TM gap above band 2 of a rectangular photonic crystal of square rods, with plane group pm

Light in the plane of an infinite crystal obeys −∇²E = (2πν)² εE, for the field perpendicular to the plane, where ν is 1 over the vacuum wavelength. The cell is spanned by perpendicular vectors of lengths 1 and 1.5. With centres in fractional coordinates, ε = 16 in a square of side 0.18 (parallel to the axes) centred at (0, 0); ε = 16 in a square of side 0.36 (parallel to the axes) centred at (1/2, 3/4); and ε = 1 elsewhere. Bound max ν₂(k) and min ν₃(k) over the Brillouin zone.

Bounds, including that on |k|, are rounded outwards (lower ones down, upper ones up). So are the percentages that bound gap/midgap, which come from the printed bounds on ν.

Wave vectors are listed in the reciprocal basis, so exp(2πi G·r) is periodic for integers G = (h, j), and |G|² = h² + (4/9)j². The squares fill f = 0.18²/1.5 ≈ 0.02160 and 0.36²/1.5 ≈ 0.08640 of the cell. So ε has mean 2.620 and Fourier coefficients 15 × Σ f F S, where F is the product of sin x/x at x = π × side × each Cartesian component of G, and S is the mean of exp(−2πi G·r) over the centres. These are the first few, with each entry calculated from unrounded values:

G | G² | F | S | coefficient
(0, 1) | 4/9 | 0.976, 0.908 | 1, i | 0.316 + 1.177i
(1, 0) | 1 | 0.948, 0.800 | 1, −1 | −0.730
(1, 1) | 13/9 | 0.925, 0.726 | 1, −i | 0.300 − 0.941i
(0, 2) | 16/9 | 0.908, 0.662 | 1, −1 | −0.564
(1, 2) | 25/9 | 0.860, 0.529 | 1, 1 | 0.965
(2, 0) | 4 | 0.800, 0.341 | 1, 1 | 0.701
(0, 3) | 4 | 0.800, 0.341 | 1, −i | 0.259 − 0.441i

Write [g] for a function's matrix in the kept plane waves. Ritz's method, with [ε], gives upper bounds. By Cauchy–Schwarz, multiplication by a positive g is at least the operator that is [1/g]⁻¹ on those waves and 0 on the rest. Apply that to g = c − ε, with a constant c > 16. The omitted waves then decouple and see ε = c. So replacing [ε] by c − [1/g]⁻¹ gives lower bounds, so long as each omitted wave has |k + G|² ≥ cν².

For example, at k = (0, 1/2) keep the two waves with |k + G|² = 1/9, the next having 1. The better standing wave puts 0.1080 + 0.0812 of its square in the squares, so ν₁² ≤ (1/9)/(0.1892×16 + 0.8108×1), or ν₁ ≤ 0.171. For ν = 0.149, c ≈ 45.04, and the replacement's larger eigenvalue is c − 1/(0.1892×0.034435 + 0.8108×0.022707) ≈ 4.921, at most |k|²/ν² ≈ 5.005. So ν₁ ≥ 0.149 there.

Symmetry and time reversal leave 1/4 of the zone, a quadrilateral with corners Γ = (0, 0), Y = (0, 1/2), X = (1/2, 0) and S = (1/2, 1/2). There |k| ≤ 0.601, so c = (least omitted |G| − 0.601)²/0.5², rounded down, serves up to ν = 0.5. Where a coarse search puts the edges:

waves | next G² | c | ν₂ at S | ν₃ at (3/8, 1/2) | time
15 | 4 | 7.82 | ≤ 0.359, no lower bound | ≤ 0.462, no lower bound | 2 ms
47 | 97/9 | 28.7 | [0.312, 0.342] | [0.402, 0.428] | 7 ms
133 | 256/9 | 89.5 | [0.3345, 0.3383] | [0.4200, 0.4235] | 44 ms
349 | 676/9 | 260 | [0.33715, 0.33798] | [0.42224, 0.42290] | 0.97 s

With 349 waves, the symmetry points and corners have:

k | vacuum ν² | ν₂ | ν₃
Γ | 0, 4/9 (×2) | [0.336, 0.337] | [0.433, 0.435]
Y | 1/9 (×2), 1 (×2) | [0.263, 0.265] | [0.449, 0.451]
X | 1/4 (×2), 25/36 (×4) | [0.318, 0.320] | [0.462, 0.464]
S | 13/36 (×4) | [0.337, 0.338] | [0.442, 0.444]

The quadratic form is convex in k. So on a triangle, the top Ritz value in the centre's two lowest states is greatest at a corner, and bounds ν₂ from above. Five triangles give ν₂ ≤ 0.3753:

corners | its ν there
Γ, Y, (1/4, 1/4) | 0.3673, 0.2843, 0.3376
Γ, X, (1/4, 1/4) | 0.3676, 0.3753, 0.3358
(1/4, 1/4), Y, (1/4, 1/2) | 0.3453, 0.2707, 0.3157
(1/4, 1/4), (1/4, 1/2), S | 0.3336, 0.3235, 0.3717
(1/4, 1/4), X, S | 0.3556, 0.3339, 0.3605

For ν₃, take the lower-bound form, replace it by its tangent in k at the centre, and add a large penalty, of rank two, on its own two lowest states there. The least eigenvalue is then at most ν₃², and concave in k, so it's least at a corner. Five triangles give ν₃ ≥ 0.3957:

corners | its ν there
Γ, Y, (1/4, 1/4) | 0.4003, 0.4271, 0.4169
Γ, X, (1/4, 1/4) | 0.3957, 0.4341, 0.4222
(1/4, 1/4), Y, (1/4, 1/2) | 0.4163, 0.4361, 0.4172
(1/4, 1/4), (1/4, 1/2), S | 0.4191, 0.4101, 0.4142
(1/4, 1/4), X, S | 0.4036, 0.4517, 0.4218

Now bisect the worst cell repeatedly, each half keeping its parent's bound if that is better.

triangles | max ν₂ ≤ | min ν₃ ≥ | gap/midgap ≥ | time
2 + 2 | 0.4315 | 0.3345 | not proved | 0.8 s
5 + 5 | 0.3753 | 0.3957 | 5.2% | 2.6 s
20 + 20 | 0.3453 | 0.4165 | 18.6% | 8.0 s
80 + 80 | 0.3382 | 0.4190 | 21.3% | 28 s
240 + 80 | 0.3380 | 0.4190 | 21.4% | 39 s

So 0.3380 < ν < 0.4190 has no TM mode. Conversely ν₂ ≥ 0.33715 at S and ν₃ ≤ 0.4198 at (5/16, 1/2), which encloses both edges and limits the ratio to 21.9%. Before rounding, the cutoff's uncertainty in those two levels makes up nearly all of the enclosures' combined width. Those two Ritz states hold 79% and 68% of their electric energy where ε = 16.

TE modes fill this gap: band 2 runs from below 0.319 at Y to above 0.468 at Γ.

With 147 waves and other sizes:

side | max ν₂ | min ν₃
0.15, 0.33 | [0.369, 0.376] | [0.443, 0.449]
0.17, 0.35 | [0.344, 0.350] | [0.424, 0.430]
0.19, 0.37 | [0.326, 0.331] | [0.407, 0.412]
0.21, 0.39 | [0.312, 0.317] | [0.390, 0.395]

Raising ε anywhere lowers every frequency, so 0.376 < ν < 0.39 stays free of TM modes even if each side errs independently by up to 0.03.